Density-matrix bounds for isofulminic acid (HONC) as O–N–C bends, (6e, 5o)

The model geometry is planar Cs, with these bond lengths in Å: N–O 1.31; C–N 1.17; O–H 0.94. Angles: O–N–C 180°, H–O–N 110°. From there the angle O–N–C is set to θ = 90°, 105°, 120°, 135°, 150°, 165° and 180°, the two arms turning rigidly in the molecular plane, so that the dihedral H–O–N–C is 180°. At each point H is the Coulomb Hamiltonian of 6 electrons in the 5 natural orbitals of a ¹A′ CASSCF/STO-3G solution, with 8 inner orbitals (7 a′, 1 a″) kept full. This finite model is defined by its integrals in double precision, and its lower bounds say nothing about the continuum.

Orbitals at 165° (Cs labels; main atomic weights):
1 (a′): on C; C 2s 66%, C 2p 31%
2 (a′): in-plane π(C–N); N 2p 65%, C 2p 31%
3 (a″): π(C–N); N 2p 62%, C 2p 35%
4 (a″): π*(C–N); C 2p 65%, N 2p 33%
5 (a′): in-plane π*(C–N); C 2p 68%, N 2p 30%

E(θ) is H's lowest singlet eigenvalue, in millihartree (mEh) from −165.428 hartree. The correlation energy will mean its depth below the restricted Hartree–Fock solution of H that is reached from Φ, the closed-shell determinant of these orbitals with most weight in that state. How do the lower bounds hold up along this path, and do MP2 or coupled cluster fall below them?

Energy bounds are rounded outwards (lower ones down, upper ones up), and MP2, CCSD and CCSD(T) energies towards E. The bounds' gaps, and the percentages that follow, come from the printed numbers.

⟨H⟩ is linear in the one- and two-electron density matrices (the moments), so its minimum under conditions that every state obeys is a lower bound, here certified in interval arithmetic. The minimizing moments are called the optimum. With annihilators a, occupations n = a†a and their total N, ⟨B†B⟩ ≥ 0 for any linear combination B of monomials aa (D), a†a† (Q) or a†a (G). For aaa (T1) or a†aa (T2), the three-electron terms cancel in ⟨B†B + BB†⟩ ≥ 0. The moments are spin-invariant, and obey the sum rules ⟨X(N − 6)⟩ = ⟨XS_z⟩ = 0 for X = 1 or a†a.

Full CI gives the trial state Ψ (¹A′), which is numerically exact, so the gaps below are the lower bounds' own slack.
θ | natural occupations | weight of Φ | correlation energy | E ≤
90° | 1.98 1.96 1.92 0.08 0.05 | 0.93 | 67.9 | 38.290
105° | 1.96 1.96 1.93 0.08 0.07 | 0.93 | 78.5 | −9.348
120° | 1.97 1.95 1.93 0.08 0.08 | 0.93 | 84.5 | −46.377
135° | 1.97 1.94 1.94 0.08 0.07 | 0.93 | 87.1 | −69.915
150° | 1.97 1.94 1.94 0.07 0.07 | 0.93 | 87.8 | −82.659
165° | 1.97 1.94 1.94 0.07 0.07 | 0.93 | 87.7 | −87.849
180° | 1.97 1.95 1.94 0.07 0.07 | 0.93 | 87.8 | −87.923

Lower bounds, with each gap as a share of the correlation energy:
θ | DQ | DQG | DQG+T1 | DQG+T1+T2
90° | −68.7 (158%) | 34.88 (5.0%) | 36.859 (2.1%) | 38.183 (0.16%)
105° | −169.0 (203%) | −14.31 (6.3%) | −11.90 (3.3%) | −9.638 (0.37%)
120° | −223.7 (210%) | −52.00 (6.7%) | −49.26 (3.4%) | −46.852 (0.56%)
135° | −254.7 (212%) | −75.54 (6.5%) | −72.81 (3.3%) | −70.521 (0.70%)
150° | −271.3 (215%) | −87.99 (6.1%) | −85.48 (3.2%) | −83.324 (0.76%)
165° | −278.6 (218%) | −92.85 (5.7%) | −90.58 (3.1%) | −88.537 (0.78%)
180° | −279.8 (219%) | −92.84 (5.6%) | −90.64 (3.1%) | −88.622 (0.80%)
mean seconds | 0.05 | 0.09 | 0.1 | 0.4

Next is the DQG optimum, uncertified. An eigenvalue is the least value of a condition's mean square over B with coefficients of norm 1 (– if above −10⁻⁵).
θ | DQG gap | largest difference from Ψ's occupations | T1 eigenvalue | T2 eigenvalue | gap closed by T1
90° | 3.41 | 0.011 | −0.0080 | −0.012 | 58%
105° | 4.962 | 0.014 | −0.0081 | −0.014 | 49%
120° | 5.623 | 0.016 | −0.0087 | −0.015 | 49%
135° | 5.625 | 0.016 | −0.0092 | −0.015 | 49%
150° | 5.331 | 0.014 | −0.0086 | −0.014 | 47%
165° | 5.001 | 0.012 | −0.0074 | −0.013 | 45%
180° | 4.917 | 0.012 | −0.0074 | −0.012 | 45%

At 90°, Ψ has the leading weights |22200⟩ 0.933, |22020⟩ 0.029, |20202⟩ 0.016 (digits are occupations of that point's natural orbitals, in order). The DQG optimum violates T2, for example on orbitals 2 [on C], 3 [π(C–N)] and 4 [π*(C–N)]. Take B₁ = a†₄↓a₃↑a₂↑ and B₂ = a†₂↓a₄↑a₃↑ (braces are anticommutators).
rounded mean of | Ψ | DQG
{B₁†, B₁} = n₂↑n₃↑(1−n₄↓) + (1−n₂↑)(1−n₃↑)n₄↓ = n₄↓ + n₂↑n₃↑ − n₂↑n₄↓ − n₃↑n₄↓ | 0.936 | 0.944
{B₂†, B₂} = (1−n₂↓)n₃↑n₄↑ + n₂↓(1−n₃↑)(1−n₄↑) | 0.004 | 0.003
{B₁†, B₂} = [n₃↑ + (1−n₃↑)]a†₂↑a†₂↓a₄↓a₄↑ = a†₂↑a†₂↓a₄↓a₄↑ | −0.056 | −0.076
In the last column the cross term's size exceeds the Cauchy–Schwarz limit √(0.944×0.003) = 0.053. For B = B₁ + 9B₂, ⟨B†B + BB†⟩ = 0.944 + 81×0.003 − 18×0.076 = −0.181, against 0.252 in Ψ. Alone, this 2×2 block, the better of two tried, gives E ≥ 35.11, closing 6.7% of the gap.

At 135°, where the DQG gap is largest in mEh, Ψ has the leading weights |22200⟩ 0.927, |21111⟩ 0.023, |22002⟩ 0.017. The DQG optimum violates T2, for example on orbitals 2 [in-plane π(C–N)], 3 [π(C–N)], 4 [in-plane π*(C–N)] and 5 [π*(C–N)]. Take B₁ = a†₂↓a₃↓a₃↑ and B₂ = a†₄↓a₅↑a₃↓.
rounded mean of | Ψ | DQG
{B₁†, B₁} = (1−n₂↓)n₃↑n₃↓ + n₂↓(1−n₃↑)(1−n₃↓) = n₂↓ − n₂↓n₃↑ − n₂↓n₃↓ + n₃↑n₃↓ | 0.033 | 0.040
{B₂†, B₂} = n₃↓(1−n₄↓)n₅↑ + (1−n₃↓)n₄↓(1−n₅↑) | 0.014 | 0.001
{B₁†, B₂} = −[n₃↓ + (1−n₃↓)]a†₃↑a†₄↓a₅↑a₂↓ = −a†₃↑a†₄↓a₅↑a₂↓ | 0.015 | 0.017
In the last column the cross term's size exceeds the Cauchy–Schwarz limit √(0.040×0.001) = 0.006. For B = B₁ − 2B₂, ⟨B†B + BB†⟩ = 0.040 + 4×0.001 − 4×0.017 = −0.024, against 0.029 in Ψ. Alone, this 2×2 block gives E ≥ −75.48, closing 1.1% of the gap.

That optimum also violates T1, for example on orbitals 1 [on C], 3 [π(C–N)] and 5 [π*(C–N)]. Take B₁ = a₅↑a₁↓a₁↑ and B₂ = a₅↑a₃↓a₃↑.
rounded mean of | Ψ | DQG
{B₁†, B₁} = n₁↑n₁↓n₅↑ + (1−n₁↑)(1−n₁↓)(1−n₅↑) = 1 − n₁↑ − n₁↓ − n₅↑ + n₁↑n₁↓ + n₁↑n₅↑ + n₁↓n₅↑ | 0.0393 | 0.0367
{B₂†, B₂} = n₃↑n₃↓n₅↑ + (1−n₃↑)(1−n₃↓)(1−n₅↑) | 0.0061 | 0.0011
{B₁†, B₂} = [n₅↑ + (1−n₅↑)]a†₁↑a†₁↓a₃↓a₃↑ = a†₁↑a†₁↓a₃↓a₃↑ | 0.0097 | 0.0124
In the last column the cross term's size exceeds the Cauchy–Schwarz limit √(0.0367×0.0011) = 0.0064. For B = B₁ − 2B₂, ⟨B†B + BB†⟩ = 0.0367 + 4×0.0011 − 4×0.0124 = −0.0085, against 0.0249 in Ψ. Alone, this 2×2 block gives E ≥ −75.49, closing 0.9% of the gap.

At 165°, Ψ has the leading weights |22200⟩ 0.931, |21111⟩ 0.023, |22020⟩ 0.016. The DQG optimum violates T2, for example on orbitals 2 [in-plane π(C–N)], 3 [π(C–N)], 4 [π*(C–N)] and 5 [in-plane π*(C–N)]. Take B₁ = a†₃↓a₄↑a₂↑ and B₂ = a†₄↓a₅↑a₄↑.
rounded mean of | Ψ | DQG
{B₁†, B₁} = n₂↑(1−n₃↓)n₄↑ + (1−n₂↑)n₃↓(1−n₄↑) = n₃↓ − n₂↑n₃↓ + n₂↑n₄↑ − n₃↓n₄↑ | 0.0301 | 0.0386
{B₂†, B₂} = n₄↑(1−n₄↓)n₅↑ + (1−n₄↑)n₄↓(1−n₅↑) | 0.0082 | 0.0032
{B₁†, B₂} = −[n₄↑ + (1−n₄↑)]a†₂↑a†₄↓a₅↑a₃↓ = −a†₂↑a†₄↓a₅↑a₃↓ | 0.0153 | 0.0166
In the last column the cross term's size exceeds the Cauchy–Schwarz limit √(0.0386×0.0032) = 0.0111. For B = B₁ − 2B₂, ⟨B†B + BB†⟩ = 0.0386 + 4×0.0032 − 4×0.0166 = −0.0150, against 0.0017 in Ψ. Alone, this 2×2 block gives E ≥ −92.53, closing 6.4% of the gap.

That optimum also violates T1, for example on orbitals 1 [on C], 3 [π(C–N)] and 4 [π*(C–N)]. Take B₁ = a₃↑a₁↓a₁↑ and B₂ = a₄↓a₄↑a₃↑.
rounded mean of | Ψ | DQG
{B₁†, B₁} = n₁↑n₁↓n₃↑ + (1−n₁↑)(1−n₁↓)(1−n₃↑) = 1 − n₁↑ − n₁↓ − n₃↑ + n₁↑n₁↓ + n₁↑n₃↑ + n₁↓n₃↑ | 0.9575 | 0.9594
{B₂†, B₂} = n₃↑n₄↑n₄↓ + (1−n₃↑)(1−n₄↑)(1−n₄↓) | 0.0066 | 0.0052
{B₁†, B₂} = [n₃↑ + (1−n₃↑)]a†₁↑a†₁↓a₄↓a₄↑ = a†₁↑a†₁↓a₄↓a₄↑ | −0.0738 | −0.0810
In the last column the cross term's size exceeds the Cauchy–Schwarz limit √(0.9594×0.0052) = 0.0706. For B = B₁ + 10B₂, ⟨B†B + BB†⟩ = 0.9594 + 100×0.0052 − 20×0.0810 = −0.1406, against 0.1415 in Ψ. Alone, this 2×2 block gains next to nothing.

MP2, CCSD (iterated from the CISD amplitudes) and CCSD(T) are floating-point values for the same H, on the restricted Hartree–Fock solution that Φ relaxes to.
θ | HOMO–LUMO gap (hartree) | MP2 | CCSD | CCSD(T)
90° | 0.71 | 62.5 | 40.7 | 39.15
105° | 0.69 | 14.7 | −4.8 | −8.12
120° | 0.70 | −24.5 | −41.1 | −45.19
135° | 0.72 | −50.1 | −64.7 | −68.82
150° | 0.75 | −64.4 | −77.8 | −81.62
165° | 0.78 | −70.4 | −83.3 | −86.84
180° | 0.79 | −70.7 | −83.4 | −86.92
All the values shown lie above the upper bounds, and so above E.

One point's lower bound and another's upper bound enclose E(90°) − E(180°), which the trial energies put at 126.213.
conditions | at least | at most | width over that
DQG | 34.88 − (−87.923) = 122.803 | 38.290 − (−92.84) = 131.13 | 6.6%
DQG+T1 | 36.859 − (−87.923) = 124.782 | 38.290 − (−90.64) = 128.93 | 3.3%
DQG+T1+T2 | 38.183 − (−87.923) = 126.106 | 38.290 − (−88.622) = 126.912 | 0.64%
Even the last rung cannot show that 180° is lower than 165°.